Bounds on BeLiHe⁷⁺ (line with spacings R and 3R/2, R = 0.8 bohr) carried over from other molecules

Two electrons move in the continuum around fixed nuclei: Be, He and Li lie on a line in that order, with spacings R and 3R/2, where R = 0.8. In atomic units Ĥ = h₁ + h₂ + 1/r₁₂, with h = −∇²/2 − 4/r_Be − 2/r_He − 3/r_Li. Energies omit the nuclear repulsion, 8/0.8 + 6/1.2 + 12/2 = 21. The point group is C∞v, of whose rotations about the z axis only multiples of 45° are used to sort the states. How well do certified results for other charges and sizes bound the energy E of its lowest singlet and triplet, with no new integral?

Bounds are rounded outwards (lower ones down, upper ones up), with L/κ and its weighted sum rounded down and the cost of missing charge up. Percentages come from the printed numbers.

Let another molecule have the certified lower bound L, and fit on some of these centres when enlarged κ times. Scaling gives κT − ΣZ/r + 1/r₁₂ ≥ L/κ with its charges Z, where T is the kinetic energy. From a library of solved molecules of comparable charge and size, a linear program picks some, with weights w that use no more repulsion than Ĥ has (Σw ≤ 1), and leave a share t = 1 − Σwκ ≥ 0 of T. If charges totalling z are missing once w is rounded down, they and tT are bounded like a hydrogenic atom, which costs z²/t for singlets and 5z²/(8t) for triplets. Then E is at least Σ wL/κ less that cost. Each row names a molecule, its charges and the centres that it is put on, and κ is the first two centres' distance here over that in the molecule (rounded up if irrational).

singlets of diatomics | L | κ | Z at Be | Z at He | Z at Li | L/κ | w
Li₂⁴⁺ (3, 3) on Be, He | −13.512 | 0.8/1.25 = 0.64 | 3 | 3 | 0 | −21.113 | 0.5
B₂⁸⁺ (5, 5) on He, Li | −34.558 | 1.2/1 = 1.2 | 0 | 5 | 5 | −28.799 | 0.041
C₂¹⁰⁺ (6, 6) on Be, Li | −44.857 | 2/1.25 = 1.6 | 6 | 0 | 6 | −28.036 | 0.044
C₂¹⁰⁺ (6, 6) on Be, Li | −43.354 | 2/1.5 = 4/3 | 6 | 0 | 6 | −32.516 | 0.371
N₂¹²⁺ (7, 7) on He, Li | −65.942 | 1.2/0.8 = 1.5 | 0 | 7 | 7 | −43.962 | 0.041
weighted sum |  | 29873/30000 | 3.99 | 1.992 | 2.982 | −26.8368 | 0.997

With z = 0.01 + 0.008 + 0.018 and t = 127/30000, E ≥ −26.8368 − 0.3062 = −27.1430.

singlets of up to three centres | L | κ | Z at Be | Z at He | Z at Li | L/κ | w
LiHe₂⁵⁺ (3, 2, 2) on Be, He, Li | −13.514 | 0.8/1 = 0.8 | 3 | 2 | 2 | −16.893 | 3/26
Li₂He⁶⁺ (3, 2, 3) on Be, He, Li | −14.731 | 0.8/1 = 0.8 | 3 | 2 | 3 | −18.414 | 15/26
BeHe₂⁶⁺ (4, 2, 2) on Be, He, Li | −19.462 | 0.8/1 = 0.8 | 4 | 2 | 2 | −24.328 | 3/26
NB¹⁰⁺ (7, 5) on Be, He | −66.436 | 0.8/0.5 = 1.6 | 7 | 5 | 0 | −41.523 | 1/13
ON¹³⁺ (8, 7) on Be, Li | −73.250 | 2/1 = 2 | 8 | 0 | 7 | −36.625 | 3/26
weighted sum |  | 1 | 4 | 2 | 3 | −22.7998 | 1

No charge is missing, so E ≥ −22.7998. From above, the library's best singlet trial function for this shape, that of LiHe₂⁵⁺ (3, 2, 2) on Be, He, Li, with κ = 0.8, has T ≤ 6.957, 1/r₁₂ ≤ 1.392 and Σ1/r ≥ 4.737 at Be, 2.869 at He and 0.954 at Li, so E ≤ 6.957/0.8² + (1.392 − 4·4.737 − 2·2.869 − 3·0.954)/0.8 ≤ −21.824.

triplets of diatomics | L | κ | Z at Be | Z at He | Z at Li | L/κ | w
Li₂⁴⁺ (3, 3) on Be, He | −12.860 | 0.8/1.25 = 0.64 | 3 | 3 | 0 | −20.094 | 0.453
Be₂⁶⁺ (4, 4) on Be, He | −24.146 | 0.8/0.8 = 1 | 4 | 4 | 0 | −24.146 | 0.016
B₂⁸⁺ (5, 5) on He, Li | −34.001 | 1.2/1 = 1.2 | 0 | 5 | 5 | −28.335 | 0.098
CB⁹⁺ (6, 5) on He, Be | −46.157 | 0.8/0.6 = 4/3 | 5 | 6 | 0 | −34.618 | 0.012
C₂¹⁰⁺ (6, 6) on Be, Li | −43.352 | 2/1.5 = 4/3 | 6 | 0 | 6 | −32.514 | 0.417
weighted sum |  | 0.99552 | 3.985 | 1.985 | 2.992 | −26.2396 | 0.996

With z = 0.015 + 0.015 + 0.008 and t = 0.00448, E ≥ −26.2396 − 0.2015 = −26.4411.

triplets of up to three centres | L | κ | Z at Be | Z at He | Z at Li | L/κ | w
Li₃⁷⁺ (3, 3, 3) on Be, He, Li | −19.172 | 0.8/0.8 = 1 | 3 | 3 | 3 | −19.172 | 0.5
BLiH⁷⁺ (5, 1, 3) on Be, He, Li | −22.728 | 0.8/0.8 = 1 | 5 | 1 | 3 | −22.728 | 0.5
weighted sum |  | 1 | 4 | 2 | 3 | −20.9500 | 1

No charge is missing, so E ≥ −20.9500. From above, the library's best triplet trial function for this shape, that of LiHeH⁴⁺ (3, 1, 2) on Be, He, Li, with κ = 0.64, has T ≤ 6.327, 1/r₁₂ ≤ 0.364 and Σ1/r ≥ 3.346 at Be, 1.483 at He and 2.177 at Li, so E ≤ 6.327/0.64² + (0.364 − 4·3.346 − 2·1.483 − 3·2.177)/0.64 ≤ −19.736.

Solving this system directly shows the losses. In brackets is each bound's distance from the direct upper bound, relative to the ionization energy (the ion's ground energy, from a separate trial function, less this level's upper bound: −12.172 + 22.123 = 9.951 for ¹Σ⁺, −12.172 + 20.069 = 7.897 for ³Σ⁺):

spin | direct enclosure | direct, without electron repulsion | carried lower bounds | carried upper bound
singlet | [−22.1231279, −22.1230631] | −24.348 (22%) | −27.1430 (50%), −22.7998 (6.8%) | −21.824 (3.0%)
triplet | [−20.069787, −20.069500] | −20.763 (8.8%) | −26.4411 (81%), −20.9500 (11%) | −19.736 (4.2%)

The carried bounds alone put the triplet at least 0.8740 above the singlet.